A bulk donor with spin–orbit coupling along one axis, in a Zeeman field

In effective atomic units, H = ½p² + σ_yp_z − σ_z − 1/r, with Pauli matrices σ. Enclose E, the lowest level with L_z = m = 1 and even parity under z → −z combined with σ_z, in the 3D continuum.

Bounds, including intermediate ones, are rounded outwards (lower ones down, upper ones up). Gaps and percentages come from the printed numbers.

Without the attraction, H₀ has the lowest band ½p² − √(p_z² + 1²). At its minimum the spin lies along the field, and the energy is E₀ = −1.

Absorbing the coupling into a matrix gauge field costs at most 1/2, so the diamagnetic inequality at m = 1 gives E ≥ −0.125 − 0.5 − 1 = −1.625. Giving 0.19p² to the attraction puts its lowest level in this sector, n = 2, at −0.125/0.38. Then the band of H₀ − 0.19p² starts at −1²/1.24 − 0.62·1²/2 ≥ −1.1165. Together, E ≥ −1.4455. From above, the trial function r e^(−λr) with nℓ, spin = 2p, ↑ has ⟨H⟩ = 0.5λ² − 0.5λ − 1, and λ = 0.5 gives E ≤ −1.125.

To prove E ≥ ε, show that H − ε has no negative eigenvalue. For a share t of the kinetic energy, write H − ε = [t(p² + λ²)/2 − 1/r] + W. The bracket is diagonal in the Sturmians, which are Coulomb functions with the common exponent λ and ⟨1/r⟩ = 1. Its entries are tλn − 1, with n = radial nodes + ℓ + 1, so only the first few are negative. If W ≥ 0, then W ≥ WP(PWP)⁻¹PW for any projector P (Aronszajn), and with P on a few Sturmians that leaves a finite matrix. For one function φ, with w = ⟨s, Wφ⟩ on each Sturmian s, the determinant changes sign, so that one negative eigenvalue is lifted, if ⟨φ, Wφ⟩ + Σw²/(tλn − 1) < 0. Sturmians left out of a table have w = 0.

Take t = 0.32, λ = 1.3 and ε = −1.35. Then the band of H₀ − 0.16p² starts at −1²/1.36 − 0.68·1²/2 = −457/425. That is at least ε + tλ²/2 = −1.0796, so W ≥ 0. For the single Sturmian φ with nℓ, spin = 2p, ↑,
  Wφ = [1.768/r + 0.505 + σ_yp_z − σ_z]φ.
The table has each operator's element between s and φ at λ = 1. By scaling, w is their sum with the weights 0.505/1.3 ≈ 0.38846, 1 and −1/1.3 ≈ −0.76923, plus 1.768 for s = φ.
s (nℓ, spin) | overlap | σ_yp_z | σ_z | w | tλn − 1 | w²/(tλn − 1)
2p, ↑ | 2 | 0 | 2 | 1.006 | −0.168 | −6.024
3p, ↑ | −1 | 0 | −1 | 0.3808 | 0.248 | 0.5847
3d, ↓ | 0 | −1 | 0 | −1.000 | 0.248 | 4.032
The last column and ⟨φ, Wφ⟩ = 1.006 add up to −0.40 < 0. That lifts the bracket's only negative entry, so E ≥ −1.35.

Now P takes all Sturmians with n ≤ N. The upper bound is Rayleigh–Ritz's in the same shells, with its own λ, and both are checked in interval arithmetic.
N | functions | λ | t | lower | upper | gap/binding | seconds, given λ
2 | 1 | 1.3 | 0.32 | −1.35 | −1.125 | 1.4 | 0.009
3 | 3 | 0.95 | 0.31 | −1.210 | −1.151 | 0.35 | 0.009
4 | 6 | 1 | 0.28 | −1.195 | −1.1612 | 0.20 | 0.009
6 | 15 | 1 | 0.25 | −1.1683 | −1.16599 | 0.014 | 0.009
8 | 28 | 1 | 0.25 | −1.166667 | −1.166522 | 8.7e-4 | 0.01
11 | 55 | 1 | 0.249 | −1.16657459 | −1.16657328 | 7.9e-6 | 0.02
15 | 105 | 1 | 0.24 | −1.1665740910 | −1.1665740862 | 2.9e-8 | 0.02
The binding energy obeys 0.1665740862 ≤ E₀ − E ≤ 0.1665740910, and relative gaps use its lower end. The earlier lower bounds fall short of the best upper one by 275% (diamagnetic inequality), 167% (shared kinetic energy) and 110% (one-function projection).

Perturbation theory from −1/8 adds −1 at first order, and −0.5 (ℓ = 2) at second order. Its total, −1.625, is below the best lower bound by 275% of the binding energy.

Keeping only the lowest angular momenta, at N = 8 and the same λ, with t searched afresh:
max ℓ | its weight in ψ at N = 15 (uncertified) | lower | upper
1 | 0.8573 | −1.37 | −1.124
2 | 0.0296 | −1.209 | −1.152
3 | 0.0989 | −1.195 | −1.1612
4 | 0.0045 | −1.1693 | −1.1648
5 | 0.0086 | −1.1682 | −1.16602

The best Ritz function's moments (uncertified), with the first trial's in brackets, are ⟨1/r⟩ ≈ 0.313 (0.250), ⟨r⟩ ≈ 3.98 (5.00), ⟨σ_yp_z⟩ ≈ −0.158 (0) and ⟨σ_z⟩ ≈ 0.931 (1.00).

Other levels, bounded the same way:
sector | level | lower | upper | level − E ≥ | ≤
m = 0, even parity | 1 | −1.65030 | −1.65029 | −0.48373 | −0.48371
m = 0, odd parity | 1 | −1.30149 | −1.30148 | −0.13492 | −0.13490
m = 1, odd parity | 1 | −1.11314 | −1.11313 | 0.05343 | 0.05345

The sector's lowest level of H + gσ_z is concave in g, and its slope is the mean ⟨σ_z⟩. So the chords between lower bounds at ±g and E ≤ −1.1665740862 enclose that mean.
g | lower at g | lower at −g | mean ≥ | ≤
0.3 | −0.9039696700 | −1.4526631463 | 0.875 | 0.954
0.03 | −1.1387499612 | −1.1945972980 | 0.9274 | 0.9342
0.003 | −1.1637822792 | −1.1693678897 | 0.93060 | 0.93127